Relaxation rate of a birth–death process with saturating self-activation

A count n = 0, 1, 2, … rises by one at rate b(n) = 6 + 2n/(n + 1) (inflow + saturating self-activation) and falls by one at rate d(n) = n + 0.25n(n − 1) + 0.02n(n − 1)(n − 2) (decay + pairwise competition + three-body loss). Bound the generator's gap Δ, with no cut-off on n.

Bounds are rounded outwards (lower ones down, upper ones up), and the constant B in Hardy's inequality is rounded up. Percentages come from the printed bounds.

For any observable f, the differences f(n+1) − f(n) decay under a tridiagonal matrix whose row n is −d(n), a(n) = b(n) + d(n+1), −b(n+1). Constants drop out, so its lowest level is Δ. A positive trial vector with successive ratios v(n) gives Chen's Barta-type bound Δ ≥ inf κ(n), κ = a(n) − d(n)/v(n−1) − b(n+1)v(n).
With v = 1, κ = (3n⁴ + 31n³ + 122n² + 194n)/[50(n + 1)(n + 2)], and runs 0, 7/6, 1.95, 2.76, 274/75, 4.65, …. Its least value is at n = 0, and gives no bound.

From π(n+1)/π(n) = b(n)/d(n+1), the equilibrium π runs 0.0092, 0.055, 0.155, 0.246, 0.247, 0.168, 0.081, 0.029, 0.0078, …, with median 4. Hardy's inequality gives Δ ≥ 1/(4B), where B is the largest product of a tail's probability and the resistance Σ1/(πb) between it and the median. From the unrounded π, the largest on each side are 0.220 × 1.42 for n ≤ 2 and 0.119 × 1.31 for n ≥ 6. So Δ ≥ 1/(4 × 0.313) ≥ 0.798.

To force κ ≥ x, take p(n) = b(n+1)v(n) from the pivots p(n) = a(n) − x − b(n)d(n)/p(n−1). Long values of b, d and a are shown to five digits, but used unrounded:
n | b | d | a | p at x = 2.87, rounded down | at 2.88, up
0 | 6 | 0 | 7 | 4.13 | 4.12
1 | 7 | 1 | 9.5 | 4.935 | 4.921
2 | 22/3 | 2.5 | 1793/150 | 5.368 | 5.348
3 | 7.5 | 4.62 | 14.98 | 5.655 | 5.621
4 | 7.6 | 7.48 | 18.8 | 5.877 | 5.807
5 | 23/3 | 11.2 | 707/30 | 6.086 | 5.9
6 | 54/7 | 15.9 | 2059/70 | 6.39 | 5.745
7 | 7.75 | 21.7 | 36.47 | 7.281 | 4.317
8 | 70/9 | 28.72 | 44.858 | 11.3 | −9.765
9 | 7.8 | 37.08 | 54.7 | – | –
As p(8) ≥ b(9), continue with v = 1. Then κ(9 + j) − 2.87 ≥ (6j⁴ + 278j³ + 4547j² + 31315j + 76250)/[100(j + 10)(j + 11)] ≥ 0, so Δ ≥ 2.87. The pivot −9.765 shows that a finite block has a level at or below 2.88, so Δ ≤ 2.88.

The same two tests, with x optimized:
pivots kept | tail v | Δ ≥ | Δ ≤ | width over the best upper bound | seconds
2 | 1 | 0.999 | 5.33 | 151% | 0.1
3 | 1 | 1.65 | 4.40 | 96% | 0.1
5 | 1 | 2.55 | 3.33 | 27% | 0.1
7 | 1 | 2.846 | 2.937 | 3.2% | 0.1
9 | 1 | 2.87291 | 2.8770 | 0.14% | 0.1
10 | 1 | 2.87370 | 2.87429 | 0.021% | 0.1
12 | 1 | 2.87381 | 2.87383 | <0.001% | 0.1

So 2.87381 ≤ Δ ≤ 2.87383, a width of under 0.001% of the upper bound. Hardy reaches 28% of that bound. The test function n has ⟨b⟩/Var n ≈ 7.51/2.35, about 1.11 times that bound (uncertified).